Moment bounds for ions of spin 1 and 3/2 joined by a ligand at 150°

The cluster has seven orbitals and nine electrons, with model parameters in eV:
- ion A: orbitals d₁ and d₂ at ε = 0; U = 3, J = 0.5
- ligand L: orbitals x and y at ε = −6; U = 4, J = 1.2
- ion B: orbitals d₁, d₂ and d₃ at ε = −2; U = 3, J = 0.5
Each atom has Σ εᵢnᵢ + U Σ nᵢ↑nᵢ↓, plus Kanamori's (U − 5J/2)nᵢnⱼ − 2J Sᵢ·Sⱼ + J(c†ᵢ↑c†ᵢ↓cⱼ↓cⱼ↑ + h.c.) for each pair of its orbitals. The hopping −t Σσ (c†ᵢσ cⱼσ + h.c.) has t = 1.45 for A(d₁)–L(x); t = −1.45 for B(d₁)–L(x); t = 0.39 for A(d₁)–L(y) and B(d₁)–L(y).

E(S) is this finite model's lowest energy with total spin S, measured from −12 eV, the rounded minimum without hopping. Do high-degree operators on single atoms or bilinears between atoms give the better lower bound?

Bounds are rounded outwards (lower ones down, upper ones up). Gaps and percentages come from the printed numbers, and those marked ≤ are rounded up.

Writing n(s) for n electrons with spin s, the interacting atoms have these lowest energies at and near their fillings:
- A: 1(1/2) at 0; 2(0) at 2.5; 2(1) at 1.5; 3(1/2) at 6.5
- L: 2(0) at −9.2; 2(1) at −11.6; 3(1/2) at −12; 4(0) at −12
- B: 2(0) at −1.5; 2(1) at −2.5; 3(1/2) at 0; 3(3/2) at −1.5; 4(0) at 4.5; 4(1) at 3.5

Without hopping, a lowest state has 2(1) on A, 4(0) on L and 3(3/2) on B, at 1.5 − 12 − 1.5. With it, numerical eigenvectors give E(1/2) ≤ −0.9132, E(3/2) ≤ −0.8741 and E(5/2) ≤ −0.7930. For certified lower bounds we minimize ⟨H⟩ over symmetric moments that make ⟨X†Y⟩ positive semidefinite for X and Y in one list for the whole cluster, in a state annihilated by Σnᵢ − 9, by the total Sᶻ − S and S⁺, and by operators that lead to an impossible sector. The list always has 1, c, c† and the bilinears within each atom.

One route adds the bilinears between atoms, which gives the D, Q and G conditions. The other makes each interacting atom's density matrix positive, and adds the spin-½ parts of its cubic operators c†cc and quintic ones c†c†ccc, with adjoints, in which just one orbital, a hopping one, appears an odd number of times. For example, with A's orbitals numbered in order, the commutator of c₁↑ with that atom's energy is 3n₁↓c₁↑ + 1.5n₂↑c₁↑ + 2n₂↓c₁↑ − 0.5S⁻₂c₁↓ + 0.5c†₁↓c₂↓c₂↑. Spin dressing adds Sᶻc↑ + S⁻c↓, with an ion's spin and another atom's hopping electron.

constraints | moments for each S | seconds | E(1/2) ≥ | E(3/2) ≥ | E(5/2) ≥ | gap/|E(1/2)|
atomic density matrices | 211, 211, 211 | 1 | −1.480 | −1.246 | −0.7936 | 62%
those + cubic | 451, 451, 451 | 2.5 | −0.9540 | −0.9238 | −0.7931 | 4.5%
those + cubic + quintic | 1335, 1335, 1335 | 31 | −0.9470 | −0.9175 | −0.7931 | 3.7%
DQG | 359, 359, 359 | 1.4 | −0.9255 | −0.8742 | −0.7931 | 1.3%
DQG + atomic density matrices | 409, 409, 409 | 2.8 | −0.9254 | −0.8742 | −0.7931 | 1.3%
both routes | 1453, 1453, 1453 | 41 | −0.9200 | −0.8742 | −0.7931 | 0.74%
both + spin dressing | 1807, 1807, 1807 | 75 | −0.9150 | −0.8742 | −0.7931 | 0.20%

For the doublet, which hopping takes down to −0.913 eV, the atomic route leaves 2.7 times the gap that DQG does. The trial states put the quartet 39.1 meV above the doublet, and the table proves at least 39 meV. These are some uncertified optimal moments for S = 1/2, each rounded on its own, where a hop is Σσ (c†c + h.c.).

mean of | first row | with cubic | DQG | last row | trial state, symmetrized
electrons in A(d₁) | 1.000 | 1.015 | 1.079 | 1.078 | 1.078
electrons in A(d₂) | 1.046 | 1.113 | 1.000 | 1.000 | 1.000
electrons in L(x) | 1.766 | 1.825 | 1.839 | 1.841 | 1.842
electrons in L(y) | 1.997 | 1.991 | 1.994 | 1.993 | 1.993
electrons in B(d₁) | 1.000 | 1.056 | 1.088 | 1.087 | 1.086
electrons in B(d₂) | 1.095 | 1.000 | 1.000 | 1.000 | 1.000
spin squared on A | 1.941 | 1.772 | 1.859 | 1.868 | 1.870
spin squared on B | 3.416 | 3.606 | 3.548 | 3.559 | 3.562
hop A(d₁)–L(x) | 0.909 | 0.660 | 0.624 | 0.612 | 0.609
hop A(d₁)–L(y) | 0.037 | 0.118 | 0.088 | 0.094 | 0.094
hop L(x)–B(d₁) | −0.908 | −0.635 | −0.618 | −0.606 | −0.604
hop L(y)–B(d₁) | 0.037 | 0.111 | 0.087 | 0.092 | 0.093
spin product of A and B | −2.216 | −2.258 | −2.275 | −2.288 | −2.291

Scaling every hopping changes the comparison as follows, leaving out S = 5/2 (within 1 meV throughout).

S | factor | E(S) ≤ | with cubic | gap | DQG | gap
1/2 | 0.25 | −0.056446 | −0.05669 | 0.43% | −0.056519 | 0.13%
1/2 | 0.5 | −0.2266 | −0.2300 | 1.5% | −0.2277 | 0.49%
1/2 | 2 | −3.5073 | −3.730 | 6.3% | −3.5501 | 1.2%
1/2 | 4 | −10.9878 | −11.477 | 4.5% | −11.0318 | 0.40%
3/2 | 0.25 | −0.056210 | −0.05655 | 0.60% | −0.056212 | ≤0.01%
3/2 | 0.5 | −0.22312 | −0.2277 | 2.1% | −0.22313 | ≤0.01%
3/2 | 2 | −3.40943 | −3.586 | 5.2% | −3.40944 | ≤0.01%
3/2 | 4 | −11.0178 | −11.137 | 1.1% | −11.0189 | ≤0.01%